Raising a lower bound with batches of operators: 9 electrons in 6 orbitals of OF at 2.30 Å

OF, with its nuclei 2.30 Å apart along z. We keep 9 electrons in 6 localized ROHF/cc-pVTZ orbitals of the doublet, and freeze the other 8. Filled in the mean field: 1 = s(O), 2 = σ(O–F), 3 = py(F), 4 = px(O). Half filled: 5 = py(O). Empty: 6 = σ*(O–F).

Let a_p and b_p remove an up and a down electron from orbital p, and E_pq = a_p†a_q + b_p†b_q. Then H = Σ h_pq E_pq + ½ Σ (pq|rs) (E_pq E_rs − δ_qr E_ps) is defined by these rounded integrals, with h_pq = h_qp and (pq|rs) = (qp|rs) = (rs|pq). Any others are set to zero. That can drop small repulsion integrals, apart from their mean field, which we add to h. With that and the rounding, this H is only a model of the active space. Energies are in millihartree.
h11 = −5543, h22 = −4193, h33 = −3793, h44 = −4918, h55 = −4978, h66 = −4544, h12 = −100, h16 = −118, h26 = −473, h35 = −22
(11|11) = 815, (11|22) = 421, (11|33) = 223, (11|44) = 791, (11|55) = 804, (11|66) = 582, (22|22) = 553, (22|33) = 577, (22|44) = 407, (22|55) = 411, (22|66) = 526, (33|33) = 908, (33|44) = 222, (33|55) = 224, (33|66) = 467, (44|44) = 828, (44|55) = 758, (44|66) = 555, (55|55) = 860, (55|66) = 563, (66|66) = 582
(12|12) = 52, (14|14) = 161, (15|15) = 164, (16|16) = 100, (23|23) = 27, (24|24) = 14, (25|25) = 14, (26|26) = 264, (36|36) = 18, (45|45) = 42, (46|46) = 27, (56|56) = 27
(11|12) = −9, (11|16) = −13, (11|26) = 249, (11|35) = 11, (22|12) = 19, (22|16) = 33, (22|26) = −92, (22|35) = −5, (33|12) = 12, (33|16) = 32, (33|26) = −274, (33|35) = −19, (44|12) = 2, (44|16) = 3, (44|26) = 230, (44|35) = 10, (55|12) = 2, (55|16) = 3, (55|26) = 235, (55|35) = 12, (66|12) = 11, (66|16) = 20, (66|26) = 40
(12|16) = 71, (13|15) = 3, (14|24) = 3, (14|46) = 6, (15|23) = 3, (15|25) = 3, (15|56) = 6, (16|26) = −9, (23|36) = −22, (23|56) = 2, (24|46) = 19, (25|56) = 19, (26|35) = 12

E₀ is the lowest energy of this finite-basis H for 9 electrons with total spin 1/2. ⟨H⟩ is linear in the moments γ_pq = ⟨E_pq⟩ and Γ(pq|rs) = ⟨E_pq E_rs⟩ − δ_qr γ_ps, the spin-free one- and two-electron reduced density matrices (RDMs). As H is real, we can take the state to be real, with γ_pq = γ_qp and Γ(pq|rs) = Γ(rs|pq) = Γ(qp|sr). Minimizing ⟨H⟩ over all values of the moments that meet a chosen set of necessary conditions is a semidefinite program, and gives a lower bound (the variational 2-RDM method, or bootstrap).

Our operators are the excitations E_pq, the triplet excitations M_pq = √6 b_p†a_q, the singlet pairs S_pq = b_q a_p + b_p a_q, the triplet pairs T_pq = √6 a_q a_p, the hole pairs S† and T†, and c_p = √2 a_p and c†. The square roots only clear fractions. Averaging a state over all directions of its spin leaves γ and Γ unchanged, so we always do so, for trial states too. Then γ and Γ determine the averages of our operators' products, through ⟨a_p†a_q⟩ = γ_pq/2, ⟨a_p†b_r†b_s a_q⟩ = [2Γ(pq|rs) + Γ(ps|rq)]/6 and ⟨a_p†a_r†a_s a_q⟩ = [Γ(pq|rs) − Γ(ps|rq)]/6, and the same with a and b exchanged.

The N-representability conditions that we impose are:
- Sum rules, two for the number of electrons and one for the total spin: Σ γ_pp = 9, Σ_r Γ(pq|rr) = 8γ_pq and Σ Γ(pq|qp) = −24.
- The square O†O has ⟨O†O⟩ ≥ 0 for every real combination O of the operators in a chosen basis, so that their moment matrix ⟨A†B⟩ is positive semidefinite. It has a block for each type of operator, and the constant 1 counts as type E. Complete blocks give the P (S, T), Q (S†, T†) and G (E, M) conditions.

For a cubic operator O, the three-body terms cancel in the anticommutator {O†, O} = O†O + OO†, which we take as its square. So ⟨{O†, O}⟩ ≥ 0 is one more condition on the same moments (Erdahl). Cubic operators in the basis get blocks of their own, with entries ⟨{A†, B}⟩. The blocks Ec and Ma hold the products E_pq c_r (spin 1/2) and M_pq a_r (spin 3/2), and if complete they give the T2 condition. Sc and Ta hold S_pq c_r (spin 1/2) and T_pq a_r (spin 3/2), and give T1. Not all are independent, as S_pq c_r + S_qr c_p + S_rp c_q = 0.

This H is small enough to diagonalize, so we do that first. To make a trial state, we take the main kets of the exact lowest state, and optimize and round their amplitudes. This trial state, which we don't normalize, gives an upper bound. In its kets, pq creates the singlet pair a_p†b_q† + a_q†b_p†, pp creates a_p†b_p†, and a lone p creates a_p†.
ψ = 200|11 22 33 44 5⟩ − 130|11 33 44 66 5⟩ − 90|11 25 33 44 6⟩ − 14|11 26 33 44 5⟩ − 12|12 33 44 66 5⟩ − 5|22 33 44 56 1⟩ − 5|22 33 44 66 5⟩ − 3|11 22 33 66 5⟩ − 3|15 33 44 66 2⟩ + 2|11 26 44 55 3⟩ − 2|11 44 55 66 3⟩
Its energy is U ≈ −24724.884. The orbitals hold 2.00, 1.33, 2.00, 2.00, 1.00 and 0.68 electrons, each rounded separately. By the gap we mean U minus the lower bound, and by a gain or loss a rise or fall of the lower bound. We also use E₀ to judge our progress and decide when to stop.

We start with every linear and quadratic operator in the basis. The bound is then −24730.12.

For a large molecule, one solve for each operator is too slow, so here we add batches of up to 5. A candidate is an operator or small group that would give its block a negative eigenvalue at the minimizer, and its square is that of the lowest eigenvector. In each round we shortlist up to 80 candidates, by cheap estimates that use ψ. Choices are made before rounding, and ties or very near ties are broken arbitrarily. Gains, losses and computed bounds follow from the rounded gaps, so a very small gain or loss shows as zero. Moments, matrix entries, weights and other diagnostics are each rounded from unrounded values, so they can disagree in the last digits, or show as zero when small. Numbers are computed in floating point unless they are called proved. Proved bounds are rounded outwards, and the windows between them come from the printed numbers. By the minimizer we mean the optimal moments, taken near their analytic centre if they aren't unique.

If a square averages to −v at the minimizer, forcing it up to zero should raise the bound by about kv²/2, where k is its stiffness. A new operator often gains more than that, since it allows other squares too. One extra solve gives the stiffness of every square: 1/k = gᵀ(∇²Φ)⁻¹g, where g is the gradient of that average with respect to the independent moments, and Φ = −μ Σ log det is the interior-point solver's barrier, summed over the blocks and scalar inequalities, at the central path's point with μ = gap/200.

Candidates can overlap, if they push the minimizer the same way. With C_ij = g_iᵀ(∇²Φ)⁻¹g_j, the overlap of two is C_ij/√(C_ii C_jj), and a batch's joint estimate is the maximum of w·v − wᵀCw/2 over weights w ≥ 0. We fill batches in several ways: by violation per operator, by estimate per operator, by whatever adds most to the joint estimate per operator, and by estimate within each of the two most promising blocks, if that gives a full batch that is new. To offset the factors √6, we divide the violations in blocks Ma and Ta by 1.5 before comparing them. We then solve again for each batch and keep the best. The gains of single candidates and pairs are shown only for comparison, and the pairs are mostly those with the lowest and highest overlaps.

The dual solution is a certificate: it writes ⟨H⟩ as the bound plus nonnegative terms, such as weighted squares. A term's slack is its value in ψ, so the slacks add up to the gap and show where the bound, or ψ, falls short. In a tight certificate, an operator's square can therefore have a large weight only if the operator nearly annihilates ψ. A certificate's split into squares isn't unique, so squares that we quote in different places can come from different splits.

Round 1. The gap is 5.24.
Slack in each block or other part of the certificate, leaving out any that rounds to zero: E 0.5, M 2.6, S† 0.9, T† 1.2.
Terms with most slack, taking at most one from each block: the square of M16 − 0.62 M22 − 0.32 M35 − 0.27 M12 + … with weight 15 has 2.5; the square of T12† − 0.47 T26† + 0.26 T16† − 0.11 T35† with weight 16 has 1.1.
The candidates in any of the batches:
add | lowest eigenvector of the enlarged matrix | eigenvalue −v | eigenvector's square in ψ | k | kv²/2 | gain
E56c2 | E56c2 | −0.037 | 0.31 | 15 | 0.01 | 0.01
E56c2, E56c6 | 0.9 E56c2 − 0.4 E56c6 | −0.20 | 0.043 | 30 | 0.60 | 0.63
M22a5 | M22a5 | −0.39 | 0.024 | 20 | 1.5 | 1.06
M22a6, M52a5 | 0.9 M22a6 − 0.4 M52a5 | −0.25 | 0.059 | 19 | 0.59 | 0.53
M22a6, M52a5, M62a6 | 0.9 M22a6 − 0.4 M52a5 + 0.2 M62a6 | −0.28 | 0.089 | 30 | 1.2 | 0.84
M52a6 | M52a6 | −0.029 | 0.0048 | 8.0 | <0.01 | 0.00
Some pairs of them:
one | other | overlap | gain from both
E56c2 | M22a6, M52a5 | −0.61 | 0.79
M22a5 | M52a6 | 0.61 | 1.06
M22a6, M52a5 | M52a6 | 0.72 | 0.53
M22a6, M52a5, M62a6 | M52a6 | 0.74 | 0.84
The batches:
filled by | candidates | sum of estimates | joint estimate | gain
most violated | M22a5; E56c2, E56c6; M22a6, M52a5 | 2.69 | 2.5 | 1.73
highest estimates | M22a5; M22a6, M52a5, M62a6; E56c2 | 2.71 | 2.2 | 1.33
best joint estimate | M22a5; E56c2, E56c6; M22a6, M52a5 | 2.69 | 2.5 | 1.73
block Ma only | M22a5; M22a6, M52a5, M62a6; M52a6 | 2.7 | 1.6 | 1.07
We keep E56c2, E56c6, M22a5, M22a6 and M52a5. To see why E56c2 and E56c6 go together, note that E56c2|11 25 33 44 6⟩ = E56c6|11 33 44 66 5⟩ and E56c2|11 26 33 44 5⟩ = E56c6|11 33 44 66 5⟩. In ψ, |11 25 33 44 6⟩, |11 26 33 44 5⟩ and |11 33 44 66 5⟩ have amplitudes −90, −14 and −130, so they cancel in E56c2 − 0.8 E56c6. Its square averages to 0.050 in ψ, against 0.31 for E56c2 alone. The new certificate has E56c6 in the square of E56c2 − 0.45 E56c6, with weight 3.6.

Round 2. The gap is 3.51.
Terms with most slack: the square of T12† − 0.7 T26† − 0.13 T35† + 0.07 T16† with weight 9.2 has 1.4; the square of S11† + 0.5 S55† + 0.5 S33† + 0.43 S44† + … with weight 71 has 0.42; the square of M16 − 0.58 M12 − 0.3 M35 − 0.22 M22 + … with weight 20 has 0.35.
The candidates in any of the batches:
add | eigenvector | −v | in ψ | k | kv²/2 | gain
E22c5, E25c2, E65c2, E66c5 | 0.7 E56c2 + 0.5 E25c2 + 0.3 E65c2 − 0.3 E56c6 + … | −0.036 | 0.045 | 83 | 0.05 | 0.09
E56c1 | 0.9 E56c2 − 0.4 E56c6 − 0.07 E56c1 | −0.0027 | 0.027 | 640 | <0.01 | 0.02
E65c2 | 0.9 E56c2 − 0.4 E56c6 + 0.06 E65c2 | −0.0051 | 0.038 | 520 | 0.01 | 0.02
M33a5 | 0.8 M22a5 + 0.6 M33a5 | −0.023 | 0.016 | 56 | 0.01 | 0.03
M42a4 | 0.9 M22a6 − 0.4 M42a4 − 0.3 M52a5 | −0.10 | 0.12 | 23 | 0.12 | 0.14
M44a5 | 0.9 M22a5 + 0.3 M44a5 | −0.11 | 0.021 | 35 | 0.21 | 0.28
M44a6 | 0.9 M22a6 + 0.4 M44a6 − 0.3 M52a5 | −0.15 | 0.10 | 26 | 0.29 | 0.29
M62a6 | 0.9 M22a6 − 0.3 M52a5 + 0.3 M62a6 | −0.054 | 0.16 | 42 | 0.06 | 0.07
M65a6 | M22a5 − 0.09 M65a6 | −0.0079 | 0.044 | 530 | 0.02 | 0.04
Some pairs of them:
one | other | overlap | gain from both
E56c1 | E65c2 | 0.88 | 0.03
M33a5 | M44a6 | −0.55 | 0.54
M33a5 | M62a6 | −0.35 | 0.14
M42a4 | M44a6 | 0.90 | 0.30
The batches:
filled by | candidates | sum of estimates | joint estimate | gain
most violated | M44a6; M44a5; M42a4; M62a6; M33a5 | 0.69 | 0.55 | 0.77
highest estimates | M44a6; M44a5; M42a4; M62a6; M65a6 | 0.70 | 0.30 | 0.36
best joint estimate | M44a6; M33a5; M44a5; M62a6; E65c2 | 0.58 | 0.55 | 0.78
block Ec only | E22c5, E25c2, E65c2, E66c5; E56c1 | 0.05 | 0.05 | 0.10
We keep E65c2, M33a5, M44a5, M44a6 and M62a6.

Round 3. The gap is 2.725.
The candidates in any of the batches:
add | eigenvector | −v | in ψ | k | kv²/2 | gain
E22c5, E25c2, E66c5 | 0.8 E56c2 − 0.4 E56c6 + 0.3 E25c2 + 0.2 E65c2 + … | −0.016 | 0.040 | 220 | 0.028 | 0.047
E25c5 | E25c5 | −0.016 | 0.0002 | 230 | 0.029 | 0.045
E52c2 | 0.9 E56c2 + 0.2 E52c2 − 0.2 E56c6 + 0.05 E65c2 | −0.017 | 0.026 | 260 | 0.038 | 0.050
M23a6 | 0.7 M22a5 + 0.6 M33a5 + 0.2 M44a5 + 0.1 M23a6 | −0.015 | 0.029 | 1000 | 0.11 | 0.084
M23a6, M25a6, M65a6 | 0.7 M22a5 + 0.6 M33a5 − 0.3 M65a6 + 0.2 M44a5 + … | −0.062 | 0.026 | 410 | 0.79 | 0.633
M33a6 | 0.9 M22a6 − 0.3 M52a5 + 0.3 M44a6 + 0.2 M33a6 + … | −0.015 | 0.079 | 200 | 0.023 | 0.051
M42a4 | 0.9 M22a6 − 0.3 M52a5 + 0.3 M44a6 − 0.1 M42a4 + … | −0.0034 | 0.084 | 430 | 0.002 | 0.012
M53a5 | 0.7 M22a5 + 0.7 M33a5 + 0.2 M44a5 + 0.06 M53a5 | −0.011 | 0.026 | 1000 | 0.061 | 0.060
M62a3 | 0.8 M22a5 + 0.6 M33a5 + 0.2 M44a5 − 0.05 M62a3 | −0.0066 | 0.021 | 2200 | 0.048 | 0.035
M65a6 | 0.7 M33a5 + 0.7 M22a5 − 0.2 M65a6 + 0.2 M44a5 | −0.028 | 0.053 | 210 | 0.082 | 0.121
Some pairs of them:
one | other | overlap | gain from both
M23a6 | M53a5 | 0.70 | 0.096
M23a6, M25a6, M65a6 | M42a4 | −0.31 | 0.655
M53a5 | M62a3 | 0.76 | 0.072
The batches:
filled by | candidates | sum of estimates | joint estimate | gain
most violated | M65a6; E52c2; E25c5; M23a6; M33a6 | 0.282 | 0.23 | 0.324
highest estimates | M23a6, M25a6, M65a6; M53a5; M62a3 | 0.899 | 0.79 | 0.800
best joint estimate | M23a6, M25a6, M65a6; M42a4; E25c5 | 0.821 | 0.92 | 0.662
block Ec only | E52c2; E25c5; E22c5, E25c2, E66c5 | 0.095 | 0.068 | 0.128
We keep M23a6, M25a6, M53a5, M62a3 and M65a6.

Round 4. The gap is 1.925.
Slack by part: E 0.17, M 0.04, S† 0.80, T† 0.17, Ec 0.11, Ma 0.64.
The candidates in any of the batches:
add | eigenvector | −v | in ψ | k | kv²/2 | gain
E22c2, E25c5, E55c2, E66c2 | 0.8 E25c5 − 0.4 E22c2 + 0.3 E55c2 − 0.2 E66c2 | −0.047 | 0.016 | 41 | 0.045 | 0.052
E52c2 | 0.9 E56c2 + 0.3 E52c2 − 0.1 E56c6 + 0.08 E65c2 | −0.024 | 0.043 | 78 | 0.022 | 0.038
M11a5 | 0.6 M22a5 + 0.5 M33a5 + 0.4 M11a5 − 0.4 M65a6 + … | −0.0022 | 0.014 | 24000 | 0.058 | 0.053
M21a5 | 0.6 M22a5 + 0.6 M33a5 − 0.4 M65a6 − 0.04 M21a5 + … | −0.0011 | 0.017 | 23000 | 0.014 | 0.024
M22a3 | 0.6 M33a5 + 0.6 M22a5 − 0.4 M65a6 − 0.08 M22a3 + … | −0.0017 | 0.019 | 5300 | 0.008 | 0.029
M42a4 | 0.9 M22a6 − 0.3 M52a5 − 0.3 M42a4 + 0.2 M44a6 + … | −0.021 | 0.061 | 150 | 0.033 | 0.056
M52a6 | 0.7 M22a5 + 0.4 M33a5 − 0.4 M65a6 + 0.4 M52a6 + … | −0.015 | 0.017 | 270 | 0.030 | 0.129
M55a6 | 0.9 M62a6 − 0.4 M55a6 − 0.2 M44a6 − 0.2 M52a5 + … | −0.051 | 0.068 | 8.0 | 0.010 | 0.023
M63a6 | 0.6 M33a5 + 0.6 M22a5 − 0.4 M65a6 − 0.1 M63a6 + … | −0.0029 | 0.020 | 3900 | 0.016 | 0.049
S22c6, S55c6 | 0.7 S55c6 − 0.7 S22c6 | −0.084 | 0.0034 | 3.9 | 0.014 | 0.021
Some pairs of them:
one | other | overlap | gain from both
E22c2, E25c5, E55c2, E66c2 | M42a4 | −0.30 | 0.136
E52c2 | M22a3 | 0.10 | 0.068
M11a5 | M21a5 | 0.85 | 0.053
M22a3 | M63a6 | 0.71 | 0.085
The batches:
filled by | candidates | sum of estimates | joint estimate | gain
most violated | S22c6, S55c6; M55a6; E52c2; M42a4 | 0.079 | 0.060 | 0.106
highest estimates | M11a5; M42a4; M52a6; E52c2; M63a6 | 0.159 | 0.14 | 0.328
best joint estimate | M11a5; M42a4; E52c2; M52a6; M22a3 | 0.151 | 0.14 | 0.320
block Ma only | M11a5; M42a4; M52a6; M63a6; M21a5 | 0.151 | 0.12 | 0.307
block Ec only | E52c2; E22c2, E25c5, E55c2, E66c2 | 0.067 | 0.059 | 0.082
We keep E52c2, M11a5, M42a4, M52a6 and M63a6. Note that E56c2|11 25 33 44 6⟩ = E52c2|11 22 33 44 5⟩ and E56c2|11 26 33 44 5⟩ = E52c2|11 22 33 44 5⟩. In ψ, |11 25 33 44 6⟩, |11 26 33 44 5⟩ and |11 22 33 44 5⟩ have amplitudes −90, −14 and 200, so they cancel in E56c2 + 0.52 E52c2. Its square averages to 0.025 in ψ, against 0.31 for E56c2 alone. The new certificate has E52c2 in the square of E56c2 + 0.38 E52c2 − 0.07 E56c6 + 0.04 E65c2, with weight 0.72.

Round 5. The gap is 1.597.
The candidates in any of the batches:
add | eigenvector | −v | in ψ | k | kv²/2 | gain
E32c2 | 0.9 E56c2 + 0.4 E52c2 + 0.09 E32c2 − 0.05 E56c6 + … | −0.0040 | 0.033 | 65 | 0.001 | 0.004
E32c2, E36c2, E52c6 | 0.7 E56c2 + 0.5 E52c2 − 0.4 E52c6 − 0.2 E36c2 + … | −0.026 | 0.056 | 52 | 0.018 | 0.023
E36c2 | 0.9 E56c2 + 0.4 E52c2 − 0.1 E36c2 − 0.07 E56c6 + … | −0.0031 | 0.034 | 63 | <0.001 | 0.002
E51c2 | 0.9 E56c2 + 0.4 E52c2 − 0.06 E56c6 − 0.04 E51c2 + … | −0.0020 | 0.027 | 60 | <0.001 | 0.002
E52c6 | 0.8 E56c2 + 0.5 E52c2 − 0.4 E52c6 − 0.2 E56c6 + … | −0.014 | 0.052 | 46 | 0.005 | 0.010
E56c1 | 0.9 E56c2 + 0.4 E52c2 − 0.07 E56c6 − 0.06 E56c1 + … | −0.0026 | 0.028 | 60 | <0.001 | 0.002
M11a6 | 0.8 M22a6 + 0.5 M11a6 − 0.3 M52a5 − 0.2 M42a4 + … | −0.0037 | 0.047 | 820 | 0.006 | 0.017
M21a6 | 0.9 M22a6 − 0.3 M52a5 − 0.2 M42a4 − 0.05 M21a6 + … | −0.0046 | 0.061 | 520 | 0.006 | 0.016
M22a3 | 0.6 M33a5 + 0.5 M22a5 − 0.4 M65a6 − 0.07 M22a3 + … | −0.0015 | 0.011 | 13000 | 0.015 | 0.038
M32a3 | 0.8 M22a6 − 0.3 M52a5 − 0.3 M32a3 − 0.3 M42a4 + … | −0.023 | 0.048 | 81 | 0.021 | 0.036
M55a6 | 0.9 M62a6 − 0.3 M55a6 − 0.2 M44a6 − 0.2 M52a5 + … | −0.023 | 0.070 | 7.7 | 0.002 | 0.003
M61a2 | 0.9 M22a6 − 0.3 M52a5 − 0.2 M42a4 − 0.04 M61a2 + … | −0.0046 | 0.061 | 520 | 0.006 | 0.016
Some pairs of them:
one | other | overlap | gain from both
E36c2 | M61a2 | −0.10 | 0.019
E51c2 | E56c1 | 1.00 | 0.003
E52c6 | M32a3 | −0.34 | 0.051
M21a6 | M61a2 | 1.00 | 0.017
The batches:
filled by | candidates | sum of estimates | joint estimate | gain
most violated | M32a3; M55a6; E52c6; E32c2; E36c2 | 0.029 | 0.036 | 0.061
highest estimates | M32a3; M22a3; E32c2, E36c2, E52c6 | 0.054 | 0.059 | 0.092
best joint estimate | M32a3; E52c6; M22a3; M11a6; M61a2 | 0.053 | 0.047 | 0.100
block Ma only | M32a3; M22a3; M61a2; M11a6; M21a6 | 0.054 | 0.036 | 0.088
block Ec only | E32c2, E36c2, E52c6; E56c1; E51c2 | 0.018 | 0.017 | 0.027
We keep E52c6, M11a6, M22a3, M32a3 and M61a2. Note that E52c6|11 25 33 44 6⟩ = −2 E52c2|11 22 33 44 5⟩ and E52c6|11 26 33 44 5⟩ = E52c2|11 22 33 44 5⟩. In ψ, |11 25 33 44 6⟩, |11 26 33 44 5⟩ and |11 22 33 44 5⟩ have amplitudes −90, −14 and 200, so they cancel in E52c6 − 0.83 E52c2. Its square averages to 0.053 in ψ, against 0.78 for E52c6 alone. The new certificate has E52c6 in the square of E56c2 + 0.67 E52c2 − 0.48 E52c6 − 0.2 E56c6 + …, with weight 0.63.

With 25 operators added, the bound is −24726.381 and the gap is 1.497. We stop here, because none of the batches that we try next would close even a twentieth of the gap.

To judge what completing one block would gain, we can add up kv²/2 over the negative eigenvectors that it would have at the last minimizer:
block | lowest eigenvalue | Σ kv²/2 | gain
Ec | −0.066 | 0.51 | 0.830
Ma | −0.011 | 0.060 | 0.158
Sc | 0 | 0 | 0.000
Ta | 0.15 | 0 | 0.000
Completing every cubic block would leave a gap of 0.616.

Call an orbital full if it holds over 1.5 electrons in ψ, empty if under 0.5, and otherwise half-full. This is what the bound loses when a whole class of operators is taken out of the basis, leaving aside the constant and any linear operators:
block | takes electrons from | puts them into | operators | loss
Ec | half-full, half-full | half-full | 5 | 0.047
Ma | full, half-full | full | 7 | 1.88
Ma | full, half-full | half-full | 6 | 0.365
Ma | half-full, half-full | half-full | 7 | 2.93

The sum-of-squares certificate for the conditions that we chose, rounded to rational numbers and verified in exact arithmetic, proves E₀ ≥ −24726.381. These are some of its main squares:
weight | operator | slack
346 | E33 + 0.65 E22 − 0.57 E26 − 3.69 + … | 0.12
101 | S26† − 0.62 S22† − 0.25 S66† − 0.04 S44† + … | 0.01
18 | S22† + 0.6 S66† − 0.27 S44† − 0.19 S55† + … | 0.08
10 | M33a5 + 0.98 M22a5 + 0.63 M11a5 − 0.62 M65a6 + … | 0.29
2.4 | M22a6 + 0.54 M11a6 − 0.41 M52a5 − 0.38 M42a4 + … | 0.15
0.63 | E56c2 + 0.67 E52c2 − 0.48 E52c6 − 0.2 E56c6 + … | 0.04
Note that M22a6|11 25 33 44 6⟩ = −M52a5|11 22 33 44 5⟩. These kets have amplitudes −90 and 200 in ψ, so they cancel in M22a6 − 0.45 M52a5. Its square averages to 0.054 in ψ, against 0.69 for M22a6 alone.

With the trial state, we have proved −24726.381 ≤ E₀ ≤ −24724.883, a window of 1.498. Our earlier diagonalization gave E₀ ≈ −24724.973, so the lower bound is off by 1.408 and the upper by 0.090.